Raising a lower bound one Pauli string at a time: 6 electrons in 4 orbitals of [O=CH···H···NO]⁻ with H1 1.11 Å from C and 2.35 Å from N

The reacting complex [O=CH···H···NO]⁻, with H1 1.11 Å from C and 2.35 Å from N, in a straight line. It lies in the xy plane. Bond lengths in Å: C–O3 1.19. We keep 6 electrons in 4 localized RHF/6-31G* orbitals, and freeze the other 26. Filled in the mean field: 1 = σ(H1–C), 2 = πz(C–O3), 3 = p(O3). Empty: 4 = πz*(C–O3).

With 3 up and 3 down electrons there are 16 determinants, which fit in 4 qubits. Qubits 1 and 2 say which orbital has no up electron, as 00, 10, 01 or 11 for orbitals 1 to 4, and qubits 3 and 4 say which has no down electron. In Pauli strings, with rounded coefficients in millihartree and without its constant or any very small terms, H is defined as the average of this sum and its image under the exchange of qubits 1 ↔ 3 and 2 ↔ 4:
240 Z1 + 26 X2 + 315 Z2 + 112 Z1X2 − 102 Z1Z2 + 6 X1X3 + 32 Z1Z3 + 2 Z1X4 + 24 Z1Z4 + 38 X2X4 + 31 X2Z4 + 35 Z2Z4 + 3 X1X2X3 − 17 Y1Y2X3 − 13 Z1X2Z3 + 32 Z1Z2Z3 − 74 Z1X2X4 − 45 Z1X2Z4 + 79 Z1Z2X4 + 94 Z1Z2Z4 + 17 X1X2X3X4 + 20 X1X2X3Z4 − 5 Y1Y2X3X4 + 7 X1Z2X3Z4 + 15 Y1Y2Y3Y4 + 41 Z1X2Z3X4 − 99 Z1X2Z3Z4 + 83 Z1Z2Z3Z4

E₀ is the lowest eigenvalue of this H. Its energy is linear in the moments, the expectation values of Pauli strings. As H is real, we can take the state to be real, so that strings with an odd number of Y's have moment zero. We also average the state over the exchange, so that a string and its image have the same moment. Minimizing ⟨H⟩ over all values of the moments that meet a chosen set of necessary conditions is a semidefinite program, and gives a lower bound (the moment or sum-of-squares hierarchy, or bootstrap).

The conditions that we impose are:
- Box bounds: every moment is within ±1.
- The square O†O has ⟨O†O⟩ ≥ 0 for every real combination O of the operators in a chosen basis, so that their moment matrix ⟨A†B⟩ is positive semidefinite. The basis can hold 1 and any string, times i if it has an odd number of Y's. Products follow from X² = Y² = Z² = 1, XY = iZ, YZ = iX and ZX = iY. A moment enters the program when it first appears in H or in a condition, so a larger basis can bring new unknowns. So we test a candidate on the known part of its matrix, leaving out the operators whose products with it are new moments.

This H is small enough to diagonalize, so we do that first. To make a trial state, we take the main kets of the exact lowest state, and optimize and round their amplitudes. This trial state, which we don't normalize, gives an upper bound. Its kets give the qubits in order, with Z = 1 on 0 and Z = −1 on 1.
ψ = 200|1111⟩ − 36|1010⟩ − 7|1110⟩ − 7|1011⟩ − 5|0000⟩ − 2|0101⟩
Its energy is U ≈ −637.760, and its correlation energy, counted from its first ket, is 29. By the gap we mean U minus the lower bound, and by a gain or loss a rise or fall of the lower bound. We also use E₀ to judge our progress and decide when to stop.

We start with these operators in the basis:
Basis: 1, X1, iY1, Z1, X2, iY2, Z2, X3, iY3, Z3, X4, iY4, Z4
The bound is then −1234.

At each step we look for single operators or small groups that would rule out the current minimizer, and shortlist them, mainly by cheap estimates that use ψ. We try each candidate by solving again, and keep the one that raises the bound most per operator. Those that we show or work through are picked afterwards: the winner, and a sample that favours large gains and violations. Choices are made before rounding, and ties or very near ties are broken arbitrarily. Gains, losses and computed bounds follow from the rounded gaps, so a very small gain or loss shows as zero. Moments, matrix entries, weights and other diagnostics are each rounded from unrounded values, so they can disagree in the last digits, or show as zero when small. Numbers are computed in floating point unless they are called proved. Proved bounds are rounded outwards, and the windows between them come from the printed numbers, as do percentages. By the minimizer we mean the optimal moments, taken near their analytic centre if they aren't unique.

The dual solution is a certificate: it writes ⟨H⟩ as the bound plus nonnegative terms, such as weighted squares. A term's slack is its value in ψ, so the slacks add up to the gap and show where the bound, or ψ, falls short. In a tight certificate, an operator's square can therefore have a large weight only if the operator nearly annihilates ψ. A certificate's split into squares isn't unique, so squares that we quote in different places can come from different splits. In tables, O combines the new operators, and perhaps some already in the basis, so that its square has a negative average at the minimizer.

Step 1. The gap is 596. We try 51 candidates, and show 7.
Terms with most slack, taking at most one from each block: 83(1 + ⟨Z1Z2Z3Z4⟩) has 166; 99(1 − ⟨Z1X2Z3Z4⟩) has 91; 79(1 + ⟨Z1Z2X4⟩) has 73.
The off-diagonal moments that lower the minimizer's energy most, relative to ψ, are ⟨Z1X2Z3Z4⟩ = 1 (0.08 in ψ; coefficient −99 in ⟨H⟩, counting every term with this moment), ⟨Z1Z2X4⟩ = −1 (−0.08 in ψ; coefficient 79 in ⟨H⟩) and ⟨Z1X2Z4⟩ = 1 (−0.08 in ψ; coefficient −45 in ⟨H⟩).
add | O | ⟨O†O⟩ | in ψ | gain
Z1X2Z3 | Z4 − Z1X2Z3 + 1 | −2.9 | 1.1 | 158
iZ1X2Y4 | Z4 − iZ1X2Y4 − 0.7 Z3 − 0.7 X4 | −2.0 | 1.1 | 96
Z2Z3Z4 | Z1 + Z2Z3Z4 + 1 | −3.0 | 1.0 | 272
Z1X2Z3Z4 | Z3 − Z1X2Z3Z4 + 1 | −3.0 | 1.0 | 303
iZ1Y2Z3Z4 | X2 − iY2 − iZ1Y2Z3Z4 | −2.9 | 1.3 | 137
Z1Z2Z3X4 | Z1 − Z1Z2Z3X4 + 1 | −3.0 | 1.0 | 303
Z1Z2Z3Z4 | Z1 + Z1Z2Z3Z4 + 1 | −3.0 | 1.0 | 278
We keep Z1X2Z3Z4.

Step 2. The gap is 293.1. We try 50 candidates, and show 12.
Terms with most slack: the square of iY2 − 0.96 Z1X2Z3Z4 − 0.77 Z1 + 0.81 + … with weight 47 has 115; 74(1 − ⟨Z1X2X4⟩) has 48.
(a) The minimizer has ⟨Z1Z2Z3⟩ = 0.99 (−0.93 in ψ), ⟨Z1⟩ = −0.99 and ⟨Z1Z2⟩ = 0.89. For O = Z1 − Z1Z3Z4 + 1,
⟨O†O⟩ = 3 − 2⟨Z1Z2⟩ + 2⟨Z1⟩ − 2⟨Z1Z2Z3⟩ = 3.00 − 1.78 − 1.98 − 1.98 = −2.74, against 1.0 in ψ.
Adding Z1Z3Z4 would bring in the new moments ⟨X1Z2Z3⟩ and ⟨Z1Z2X3⟩. It gains 123.7.
(b) For O = X2 − X2Z3Z4 − Z1X2Z3Z4,
⟨O†O⟩ = 3 − 2⟨Z1Z2⟩ − 2⟨Z1Z2Z3⟩ + 2⟨Z1⟩ = 3.00 − 1.78 − 1.98 − 1.98 = −2.74, against 1.0 in ψ.
Adding X2Z3Z4 would bring in the new moment ⟨X1Z2X4⟩, and constrain ⟨Z1X2X4⟩ and ⟨Z1Z2Z4⟩, whose box-bound terms have slack 48 + 1 = 49. It gains 179.1.
Gains from other candidates: Y1Y2 and X1X2Z4 → 60.5; Z1X2 → 148.3; Z1Z3 → 108.3; Z3Z4 → 128.8; iZ1Z2Y3 → 58.7; Z1X2Z4 → 175.3; Z1Z2Z4 → 140.7; X1Z2X3X4 → 59.3; Y1Y2Y3Y4 → 32.9; iZ1Z2Y3Z4 → 91.2.
We keep X2Z3Z4. The new certificate has X2Z3Z4 in the square of X2Z3Z4 − 0.4 iY2 − 0.31 iY4 + 0.4 + …, with weight 118, and its cross terms with X2Z3Z4 supply all of the coefficient −74 of ⟨Z1X2X4⟩ in ⟨H⟩.

Step 3. The gap is 114.0. We try 50 candidates, and show 10.
(a) The minimizer has ⟨X1X2X3⟩ = −1 (0.00 in ψ; coefficient 3 in ⟨H⟩), ⟨X1X2X3Z4⟩ = −1 (0.00 in ψ; coefficient 20 in ⟨H⟩), ⟨Z2⟩ = −0.79 and ⟨X2X4⟩ = −0.51. For O = X1X2X3X4 + 0.9 X2 − 0.7 iY2 + 0.6 X4,
⟨O†O⟩ = 2.66 + 3⟨X1X2X3⟩ + 1.4⟨X1X2X3Z4⟩ + 1.26⟨Z2⟩ + 1.08⟨X2X4⟩ = 2.66 − 3.00 − 1.40 − 1.00 − 0.55 = −3.29, against 1.1 in ψ.
Adding X1X2X3X4 would bring in the new moments ⟨X1X2X4⟩ and ⟨X1X2Z3X4⟩, and constrain ⟨X1X2X3Z4⟩, ⟨Y1Y2X3⟩, ⟨X1X2X3X4⟩ and ⟨X1X2X3⟩, whose box-bound terms have slack 20 + 17 + 16 + 3 = 56. It gains 55.2.
(b) For O = X1Z2X3X4 + 0.9 Z2 + 0.9,
⟨O†O⟩ = 2.62 + 1.8⟨X1X2X3⟩ + 1.8⟨X1X2X3Z4⟩ + 1.62⟨Z2⟩ = 2.62 − 1.80 − 1.80 − 1.28 = −2.26, against 1.1 in ψ.
Adding X1Z2X3X4 would bring in the new moments ⟨X1Z2X3⟩ and ⟨X1X2Z4⟩, and constrain ⟨X1X2X3Z4⟩, ⟨X1X2X3X4⟩, ⟨Y1Y2Y3Y4⟩, ⟨X1Z2X3Z4⟩ and ⟨X1X2X3⟩, whose box-bound terms have slack 20 + 16 + 14 + 7 + 3 = 60. It gains 58.3.
Gains from other candidates: iZ1Y2 and Y1Y2Y3Y4 → 69.1; Z1Z2, X1X2X3 and Y1Y2X3Z4 → 64.4; X1Y2Y3 → 6.9; iY1Y3Y4 → 41.5; X1Z2X3Z4 → 22.8; iX1Z2Y3Z4 → 18.3; iY1Y2Y3Z4 → 8.0; Z1Z2Z3Z4 → 20.9.
We keep X1Z2X3X4.

Step 4. The gap is 55.7. We try 50 candidates, and show 8.
Terms with most slack: the square of iY4 − 0.89 Z3 + 0.87 Z1X2Z3Z4 − 1.58 + … with weight 40 has 20; 17(1 − ⟨Y1Y2X3⟩) has 17.
(a) The minimizer has ⟨Y1Y2X3⟩ = 1 (0.00 in ψ; coefficient −17 in ⟨H⟩), ⟨Z1Z2⟩ = 0.82 and ⟨X1X2X3⟩ = 0.30. For O = Z2Z3Z4 + 0.8 X1Z2X3X4 − 0.7 Z2,
⟨O†O⟩ = 2.13 − 1.6⟨Y1Y2X3⟩ − 1.4⟨Z1Z2⟩ − 1.12⟨X1X2X3⟩ = 2.13 − 1.60 − 1.15 − 0.34 = −0.96, against 0.82 in ψ.
Adding Z2Z3Z4 would bring in the new moments ⟨X1Z2Z4⟩ and ⟨X1Z2Z3Z4⟩. It gains 29.3.
(b) The minimizer has ⟨Y1Y2X3X4⟩ = 1 (0.05 in ψ; coefficient −5 in ⟨H⟩), ⟨X2⟩ = −0.04, ⟨Z1Z2Z4⟩ = −0.80 and ⟨X1X2X3Z4⟩ = −0.26. For O = X1Y3Y4 − 0.6 X2 − 0.6 X1Z2X3X4 − 0.7,
⟨O†O⟩ = 2.21 − 1.2⟨Y1Y2X3X4⟩ + 1.2⟨Z1Z2Z4⟩ − 1.4⟨Y1Y2X3⟩ + 0.84⟨X2⟩ + 0.84⟨X1X2X3Z4⟩ = 2.21 − 1.20 − 0.96 − 1.40 − 0.03 − 0.22 = −1.60, against 0.91 in ψ.
Adding X1Y3Y4 would bring in the new moments ⟨Y1Y2Z3⟩ and ⟨Y1Y2X3Z4⟩. It gains 22.6.
Gains from other candidates: Y1Y2X3 → 22.5; Z1X2Z4 → 20.6; X1X2Y3Y4 → 20.7; X1Z2Y3Y4 → 21.2; iY1Y2X3Y4 → 6.8; iZ1Y2X3X4 → 3.8.
We keep Z2Z3Z4. To see why Z2Z3Z4 and the constant go together, note that Z2Z3Z4|1111⟩ = −|1111⟩. So this ket of ψ is annihilated by Z2Z3Z4 + 1. Its square averages to 0.012 in ψ, against 1.0 for Z2Z3Z4 alone. The new certificate has Z2Z3Z4 in the square of Z2Z3Z4 + 0.82 Z1 + 0.56 iY2 + 1.51 + …, with weight 32.

If a square averages to −v at the minimizer, forcing it up to zero should raise the bound by about kv²/2, where k is its stiffness. A new operator often gains more than that, since it allows other squares too. One extra solve gives the stiffness of every square: 1/k = gᵀ(∇²Φ)⁻¹g, where g is the gradient of that average with respect to the independent moments, and Φ = −μ Σ log det is the interior-point solver's barrier, summed over the blocks and scalar inequalities, at the central path's point with μ = gap/200. These estimates can be a poor guide, so we leave them out at steps where box bounds account for much of the gap.

Step 5. The gap is 26.39. We try 50 candidates, and show 7.
(a) The minimizer has ⟨Y1Y2X3X4⟩ = 1 (0.05 in ψ; coefficient −5 in ⟨H⟩), ⟨Z1Z2⟩ = 0.79 and ⟨X1X2X3X4⟩ = 0.08. For O = Z1X2 − 0.8 X1Z2X3X4 + 0.7 iY2,
⟨O†O⟩ = 2.13 − 1.6⟨Y1Y2X3X4⟩ − 1.4⟨Z1Z2⟩ − 1.12⟨X1X2X3X4⟩ = 2.13 − 1.60 − 1.11 − 0.09 = −0.67, against 0.79 in ψ.
Adding Z1X2 would bring in the new moment ⟨Z1X2X3⟩, and give the enlarged matrix the lowest eigenvalue −0.60, whose eigenvector's square has stiffness 130, which suggests a gain of 23. It gains 18.63.
(b) The minimizer has ⟨Z2⟩ = −0.87. For O = X1X2Y3Y4 − 0.9 Z2 − 1.3,
⟨O†O⟩ = 3.5 − 2.6⟨Y1Y2X3X4⟩ + 2.34⟨Z2⟩ = 3.50 − 2.60 − 2.04 = −1.14, against 1.2 in ψ.
Adding X1X2Y3Y4 would bring in the new moments ⟨Y1Y2X4⟩, ⟨Y1Y2X3Z4⟩ and ⟨Y1Y2Z3X4⟩, and give eigenvalue −0.61 and stiffness 200, so we expect 37, except that a gain can't exceed the gap. It gains 5.70.
Gains from other candidates: iY2Z3 → 8.04; iY2Z3 and iX1Z2X3Y4 → 15.73; Z1X2X4 → 10.22; iY1X3X4 → 7.48; Z1Z2Z3Z4 → 17.89.
We keep Z1X2. Note that Z1X2|1111⟩ = Z1X2Z3Z4|1111⟩. So this ket of ψ is annihilated by Z1X2 − Z1X2Z3Z4. Its square averages to 0.13 in ψ, against 1.0 for Z1X2 alone. The new certificate has Z1X2 in the square of Z1X2 − 0.79 Z1X2Z3Z4 + 0.67 iY2 + 0.59 + …, with weight 42, and its cross terms with Z1X2 supply 49 of the coefficient 112 of ⟨Z1X2⟩ in ⟨H⟩.

Step 6. The gap is 7.76. We try 50 candidates, and show 9.
Terms with most slack: the square of X2 + 0.77 iY4 − 0.7 Z2Z3Z4 − 1.4 + … with weight 31 has 4.3.
(a) The minimizer has ⟨Z1Z3⟩ = 0.769 (1.00 in ψ), ⟨Z1Z2Z3Z4⟩ = 0.812 (1.00 in ψ), ⟨Z1⟩ = −0.932 and ⟨Z1Z2Z4⟩ = −0.864. For O = Z1 + Z3 + 0.6 Z1Z2Z3Z4 + 1.3,
⟨O†O⟩ = 4.05 + 2⟨Z1Z3⟩ + 2.4⟨Z1Z2Z4⟩ + 5.2⟨Z1⟩ + 1.56⟨Z1Z2Z3Z4⟩ = 4.050 + 1.538 − 2.074 − 4.846 + 1.267 = −0.065, against 0.025 in ψ.
Adding Z1Z2Z3Z4 would give eigenvalue −0.077 and stiffness 660, so we expect 2.0. It gains 3.63.
(b) The minimizer has ⟨X1X3⟩ = −0.36 (−0.01 in ψ; coefficient 6 in ⟨H⟩), ⟨X1Z2X3⟩ = −0.15 (0.03 in ψ; coefficient 0 in ⟨H⟩) and ⟨Z2⟩ = −0.914. For O = iY4 − 0.9 X4 + 0.5 iX1X3Y4,
⟨O†O⟩ = 2.06 + 1.8⟨Z2⟩ + ⟨X1X3⟩ + 0.9⟨X1Z2X3⟩ = 2.060 − 1.645 − 0.360 − 0.135 = −0.080, against 0.39 in ψ.
Adding iX1X3Y4 would bring in 4 new moments, and give eigenvalue −0.26 and stiffness 51, so we expect 1.7. It gains 2.01.
Gains from other candidates: X2Z4 → 3.31; iX1Y2X3 and Y1Y2X3 → 5.90; iX1Y2X3, Y1Y2X3 and iY1X3X4 → 5.94; Y1Y2X3 → 4.51; X1X3X4 → 3.50; iY1Y3Y4 → 3.13; iY2Z3Z4 → 3.36.
We keep Y1Y2X3.

Step 7. The gap is 3.25. We try 50 candidates, and show 7.
Terms with most slack: the square of iY4 + 0.95 Z1X2Z3Z4 + 0.86 X2 − 2.04 + … with weight 38 has 1.5.
Off the diagonal, the energy is lowered most by ⟨Z1X2⟩ = 0.036 (0.055 in ψ; coefficient 112 in ⟨H⟩), ⟨Z1X2Z3Z4⟩ = 0.098 (0.080 in ψ; coefficient −99 in ⟨H⟩) and ⟨X1X2X3X4⟩ = −0.15 (−0.04 in ψ; coefficient 17 in ⟨H⟩).
add | lowest eigenvector of the enlarged matrix | eigenvalue −v | eigenvector's square in ψ | k | kv²/2 | gain
iY2Z3 | 0.6 iY2Z3 − 0.4 X2Z3Z4 + 0.4 iY2 − 0.4 Z1X2Z3Z4 + … | −0.10 | 0.048 | 340 | 1.7 | 2.48
Z2X4 | 0.6 X4 + 0.5 Z2X4 + 0.3 iY2 + 0.2 X1Z2X3X4 + … | −0.093 | 0.042 | 390 | 1.7 | 2.04
iX1X2Y3 | 0.6 Z1X2 + 0.5 iX1X2Y3 + 0.5 Y1Y2X3 + 0.3 X2Z3Z4 + … | −0.17 | 0.007 | 49 | 0.71 | 1.08
iX1Y2X3 | 0.5 iY2 + 0.5 iX1Y2X3 + 0.4 Y1Y2X3 − 0.3 X2 + … | −0.16 | 0.007 | 100 | 1.3 | 1.39
iY1X2X3 | 0.6 Z1X2 + 0.5 iY1X2X3 + 0.5 Y1Y2X3 + 0.2 X2 + … | −0.17 | 0.007 | 120 | 1.7 | 1.45
X2Z3X4 | 0.5 Z4 + 0.5 Z2 − 0.3 X2Z3X4 − 0.3 Z2Z3Z4 + … | −0.094 | 0.0018 | 220 | 1.0 | 1.05
Z1Z2Z3Z4 | 0.5 Z1Z2Z3Z4 + 0.4 Z2Z3Z4 + 0.4 Z3 + 0.4 + … | −0.040 | 0.0086 | 940 | 0.75 | 0.99
We keep iY2Z3. Note that iY2Z3|1111⟩ = Z1X2Z3Z4|1111⟩. So this ket of ψ is annihilated by iY2Z3 − Z1X2Z3Z4. Its square averages to 0.012 in ψ, against 1.0 for iY2Z3 alone. The new certificate has iY2Z3 in the square of Z1X2Z3Z4 − 0.98 iY2Z3 − 0.9 iY2 − 0.17 Z2Z3Z4 + …, with weight 34, and its cross terms with iY2Z3 supply 12 of the coefficient 31 of ⟨X2Z4⟩ in ⟨H⟩.

Step 8. The gap is 0.770. We try 50 candidates, and show 10.
Terms with most slack: the square of Z3 − 0.97 iY4 − 0.92 Z1X2Z3Z4 + 1.78 + … with weight 35 has 0.61.
add | eigenvector | −v | in ψ | k | kv²/2 | gain
X2X4 | 0.5 Z4 + 0.5 Z2 + 0.4 X2X4 + 0.3 + … | −0.021 | 0.0040 | 620 | 0.14 | 0.306
iX1X2Y3 | 0.5 Y1Y2X3 + 0.5 iX1X2Y3 + 0.4 Z1X2 − 0.4 iY2Z3 + … | −0.062 | 0.0028 | 23 | 0.044 | 0.119
Z1X2X4 | 0.5 Z4 + 0.4 Z2 − 0.4 Z1 − 0.3 Z1X2X4 + … | −0.017 | 0.0018 | 920 | 0.13 | 0.266
iZ1X2Y4 | 0.5 Z2 + 0.5 Z4 − 0.3 iZ1X2Y4 + 0.3 + … | −0.024 | 0.0063 | 430 | 0.12 | 0.324
Z1X2Z4 | 0.5 Z1X2Z4 + 0.4 Z1X2 + 0.4 Z1X2Z3Z4 + 0.3 X2Z3Z4 + … | −0.014 | 0.0022 | 1100 | 0.11 | 0.220
iZ1Y2X4 | 0.6 Z4 + 0.5 Z2 − 0.3 iZ1Y2X4 + 0.3 + … | −0.022 | 0.0047 | 480 | 0.12 | 0.308
X1X3X4 | 0.5 X1Z2X3X4 + 0.5 X1X3X4 + 0.4 Z2 + 0.3 + … | −0.10 | 0.012 | 38 | 0.19 | 0.240
X2Z3X4 | 0.5 Z4 + 0.4 Z2 − 0.3 X2Z3X4 − 0.3 Z1 + … | −0.021 | 0.0029 | 470 | 0.10 | 0.246
iX1X2Y3Z4 | 0.5 iX1X2Y3Z4 − 0.5 Y1Y2X3 + 0.5 X2Z3Z4 + 0.4 iY2Z3 + … | −0.086 | 0.0064 | 20 | 0.074 | 0.103
Z1Y2Z3Y4 | 0.5 Z4 + 0.4 Z2 − 0.4 Z1 − 0.3 Z1Y2Z3Y4 + … | −0.020 | 0.0022 | 740 | 0.15 | 0.315
We keep iZ1X2Y4.

Step 9. The gap is 0.446. We try 50 candidates, and show 8.
Terms with most slack: the square of Z1X2Z3Z4 − 0.94 iY2 − 0.88 iY2Z3 − 1.41 + … with weight 44 has 0.41.
The minimizer has ⟨X1X2X3Z4⟩ = −0.036 (0.00 in ψ; coefficient 20 in ⟨H⟩), ⟨Z1⟩ = −0.998, ⟨Z1Z3⟩ = 0.999 and ⟨Y1X2Y3Z4⟩ = 0.005. For O = Z1 − Z3 − X1Z2X3X4 + iY1Z2X3X4,
⟨O†O⟩ = 4 − 2⟨Z1Z3⟩ + 2⟨X1X2X3Z4⟩ + 2⟨Y1X2Y3Z4⟩ + 2⟨Z1⟩ = 4.000 − 1.998 − 0.072 + 0.010 − 1.996 = −0.056, against 0.0028 in ψ.
Adding iY1Z2X3X4 would bring in the new moments ⟨X1Y2Y3Z4⟩ and ⟨Y1X2Y3X4⟩, and give eigenvalue −0.023 and stiffness 460, so we expect 0.12. It gains 0.289.
Gains from other candidates: iX1Y3 → 0.071; X1X3X4 → 0.137; X1Y3Y4 → 0.153; iX1X2Y3Z4 and iY1X2X3Z4 → 0.248; iX1Z2X3Y4 → 0.184; iX1Z2Y3X4 → 0.286; iY1X2X3X4 → 0.055.
We keep iY1Z2X3X4. Note that iY1Z2X3X4|1111⟩ = X1Z2X3X4|1111⟩. So this ket of ψ is annihilated by iY1Z2X3X4 − X1Z2X3X4. Its square averages to 0.003 in ψ, against 1.0 for iY1Z2X3X4 alone. The new certificate has iY1Z2X3X4 in the square of iY1Z2X3X4 − 0.98 X1Z2X3X4 + 0.24 Z1 − 0.51 + …, with weight 11, and its cross terms with iY1Z2X3X4 supply 5.4 of the coefficient 20 of ⟨X1X2X3Z4⟩ in ⟨H⟩.

Step 10. The gap is 0.157. We try 50 candidates, and show 9.
Terms with most slack: the square of Z1X2Z3Z4 − 0.53 Z3 − 0.47 iY2Z3 − 0.89 + … with weight 39 has 0.101.
add | eigenvector | −v | in ψ | k | kv²/2 | gain
iX1Y3, Y1Y3, iX1X2X3Y4 | 0.5 iX1Y3 + 0.5 Y1Y3 + 0.4 Z3 + 0.4 + … | −0.0042 | 0.00020 | 11000 | 0.10 | 0.131
iX1Y3, Y1Y3, iX1X2Y3X4 | 0.4 Z3 + 0.4 X1Z2X3X4 − 0.4 iY1Z2X3X4 + 0.4 + … | −0.0030 | 0.00062 | 18000 | 0.081 | 0.131
iX1X2Y3 | 0.5 Z1X2 − 0.4 iY2Z3 − 0.4 Y1Y2X3 − 0.4 iX1X2Y3 + … | −0.0029 | 0.0010 | 90 | <0.001 | 0.004
Z1X2Z3 | 0.6 Z1X2Z3 + 0.4 X2 − 0.4 Z4 + 0.3 Z1X2Z3Z4 + … | −0.0030 | 0.00016 | 11000 | 0.050 | 0.106
Z1Z3Z4 | 0.5 Z1Z3Z4 − 0.4 Z1 + 0.4 Z4 − 0.4 iZ1X2Y4 + … | −0.0026 | 0.00015 | 4700 | 0.016 | 0.111
iY2X3X4 | 0.6 X1 − 0.6 iY1 + 0.4 X3 + 0.03 iY2X3X4 + … | −0.0010 | 0.00053 | 140000 | 0.070 | 0.012
X1X2Y3Y4 | 0.4 Z1X2Z3Z4 − 0.4 Z3 + 0.04 X1X2Y3Y4 − 0.7 + … | −0.0016 | 0.00027 | 73000 | 0.093 | 0.114
Y1Y2X3X4 | 0.4 Z3 − 0.4 Z1X2Z3Z4 − 0.04 Y1Y2X3X4 + 0.7 + … | −0.0015 | 0.00029 | 57000 | 0.064 | 0.108
iY1Y2Y3X4 | 0.4 Z1X2Z3Z4 − 0.3 Z3 + 0.04 iY1Y2Y3X4 − 0.7 + … | −0.0013 | 0.00016 | 160000 | 0.14 | 0.115
We keep iY1Y2Y3X4.

With 10 operators added, the bound is −637.802 and the gap is 0.042. We stop here, because little is left to gain in this way.

Putting every allowed operator into the basis would leave a gap of 0.026.

To see which of the first 9 choices still matter, we take each out of the final basis in turn:
operators | gain when added | loss if removed now
Z1X2Z3Z4 | 303 | 61.8
X2Z3Z4 | 179.1 | 0.012
X1Z2X3X4 | 58.3 | 28.83
Z2Z3Z4 | 29.3 | 0.293
Z1X2 | 18.63 | 1.075
Y1Y2X3 | 4.51 | 0.575
iY2Z3 | 2.48 | 2.580
iZ1X2Y4 | 0.324 | 0.487
iY1Z2X3X4 | 0.289 | 0.225

The sum-of-squares certificate for the conditions that we chose, rounded to rational numbers and verified in exact arithmetic, proves E₀ ≥ −637.802. These are some of its main squares:
weight | operator | slack
77 | Z1X2Z3Z4 − 0.69 iY2 − 0.62 iY2Z3 − 0.68 + … | 0.004
45 | X4 − 0.95 iY4 + 0.53 X2Z3Z4 + 0.78 + … | 0.008
24 | iY2 + 0.87 Z2Z3Z4 − 0.67 Z4 − 1.26 + … | 0.010
19 | Z2 + 0.63 Z4 + 0.54 X2Z3Z4 + 1.24 + … | 0.002
7.4 | X1Z2X3X4 − 0.99 iY1Z2X3X4 − 0.67 X2Z3Z4 + 0.42 X2 + … | 0.001
4.3 | iY2Z3 + 0.87 Z4 − 0.78 Z1X2 + 0.7 X2 + … | 0.0005
Note that Z1X2Z3Z4|1111⟩ = iY2Z3|1111⟩. So this ket of ψ is annihilated by Z1X2Z3Z4 − iY2Z3. Its square averages to 0.012 in ψ, against 1.0 for Z1X2Z3Z4 alone.

With the trial state, we have proved −637.802 ≤ E₀ ≤ −637.759, a window of 0.043, or 0.15% of ψ's correlation energy. Our earlier diagonalization gave E₀ ≈ −637.785, so the lower bound is off by 0.017 and the upper by 0.026.